Freezing one spin at a time: a lower bound for a C₁₂H₁₂ dication with one hexagon in the Hubbard model

The neutral parent is C₁₂H₁₂, with the SMILES [CH2]C=Cc1ccc(C([CH2])=C)cc1. Its 12 carbons, numbered in that order, have one π orbital each, and the 12 bonds are 1–2–…–9, 11–12, 4–12, 7–11 and 8–10. The Hamiltonian is H = −t Σ hᵢⱼ + U Σ nᵢ↑nᵢ↓, where hᵢⱼ = Σσ (c†ᵢσ cⱼσ + h.c.) hops along a bond. Here t = 1 and U = 2, so energies are in units of t.

We bound E₀, the lowest energy of this finite lattice model with 10 π electrons, from below using only 12×12 matrices.

Bounds are rounded outwards (lower ones down, upper ones up), unless marked “about”. Gaps and percentages come from the printed numbers.

The Hückel levels are ±2.256, ±1.832, ±1.345, ±1, ±0.862 and 0 (twice), so 10 free electrons close a shell below a gap of 0.862. Minimizing the one-body part and the interaction separately gives about −14.59. From above, the best determinant found, which breaks spin symmetry with |n↑ − n↓| up to 0.30, gives −10.254 and a Lanczos vector of spin 0 over 627,264 determinants gives E₀ ≤ −10.993, a correlation energy of 0.739.

Every multiplet has a state with five electrons of each spin. Write H = H↑ + H↓, where H↑ has the up spins' one-body terms and half of the interaction. The down electrons don't move in H↑ (a Falicov–Kimball model), so its minimum is found by freezing them on five atoms, raising those by 1, and filling the lowest five levels. H↓ has the same minimum. There are 792 patterns, in 356 symmetry classes, and all were bounded in interval arithmetic in 0.03 s. These are the lowest eight and the highest two. A bond is cut if just one of its ends holds a frozen electron.

frozen on | equivalent patterns | bonds cut | moving electrons there | energy ≥
{1, 3, 5, 9, 10} | 2 | 7 | 1.00 | −6.0213
{1, 3, 7, 9, 10} | 1 | 8 | 1.02 | −6.0106
{1, 3, 6, 9, 10} | 2 | 7 | 1.04 | −5.9780
{1, 3, 4, 9, 10} | 1 | 6 | 1.08 | −5.9462
{1, 5, 9, 10, 12} | 1 | 7 | 1.03 | −5.9458
{1, 5, 7, 9, 10} | 2 | 8 | 1.04 | −5.9397
{3, 5, 9, 10, 12} | 1 | 8 | 1.06 | −5.9293
{3, 5, 7, 9, 10} | 2 | 9 | 1.09 | −5.9183
{4, 5, 6, 11, 12} | 1 | 3 | not unique | −5.0628
{5, 6, 7, 11, 12} | 1 | 3 | not unique | −5.0578

With {1, 3, 5, 9, 10} frozen, the filled levels are −2.122, −1.559, −1, −0.765 and −0.575, and the next is 0.708. Before rounding, the filled levels add up to the table's first energy, so E₀ ≥ 2×(−6.0213) = −12.0426. That closes 71% of the distance from −14.59 to the upper bound and leaves 142% of the correlation energy.

Nothing yet makes the frozen and the moving electrons share one density, as the two spins do at Sᶻ = 0 in any multiplet. Adding Σ wᵢ(nᵢ↑ − nᵢ↓) to H↑ and subtracting it from H↓ leaves H unchanged, and keeps the halves mirror images. A moving electron now pays wᵢ and a frozen one −wᵢ. The table gives mean densities per spin and atom for the pattern above, each rounded on its own, and tuned values of w, with w₁ = 0.

equivalent atoms | frozen | moving | trial state | w
1 | 1 | 0.18 | 0.39 | 0
2 | 0 | 0.67 | 0.46 | 0.13
3 | 1 | 0.22 | 0.36 | 0.03
4 | 0 | 0.59 | 0.47 | 0.14
5, 12 | 1/2 | 0.38 | 0.45 | 0.1
6, 11 | 0 | 0.58 | 0.47 | 0.12
7 | 0 | 0.47 | 0.45 | 0.11
8 | 0 | 0.64 | 0.42 | 0.13
9, 10 | 1 | 0.15 | 0.29 | −0.1

lowest patterns now | bonds cut | filled levels' sum ≥ | Σw over the pattern | energy ≥
{2, 3, 5, 8, 12} | 9 | −5.0957 | 0.49 | −5.5857
{2, 5, 7, 9, 12} | 10 | −5.2452 | 0.34 | −5.5852
{2, 3, 5, 9, 12} | 7 | −5.3232 | 0.26 | −5.5832
{3, 5, 7, 9, 12} | 10 | −5.3422 | 0.24 | −5.5822
{1, 4, 6, 8, 11} | 11 | −5.0703 | 0.51 | −5.5803
{2, 3, 6, 8, 11} | 9 | −5.0495 | 0.53 | −5.5795

So E₀ ≥ 2×(−5.5857) = −11.1714, and the gap shrinks by 83%, to 24% of the correlation energy. For other U and electron numbers N the same steps give:

U | N | a lowest pattern at w = 0 | bonds cut | E₀ ≥ | with tuned w | E₀ ≤ (determinant)
−4 | 10 | {2, 4, 6, 8, 11} | 12 | −27.933 | −27.395 | −25.563
0.5 | 10 | {1, 3, 5, 9, 10} | 7 | −13.841 | −13.561 | −13.495
4 | 10 | {1, 3, 5, 9, 10} | 7 | −10.458 | −9.426 | −7.160
8 | 10 | {1, 3, 5, 9, 10} | 7 | −8.811 | −7.901 | −5.005
16 | 10 | {1, 2, 5, 9, 10} | 5 | −7.672 | −7.076 | −4.238
2 | 8 | {1, 2, 9, 10} | 3 | −11.636 | −11.061 | −10.196
2 | 12 | {2, 4, 6, 9, 10, 11} | 11 | −10.427 | −10.427 | −9.190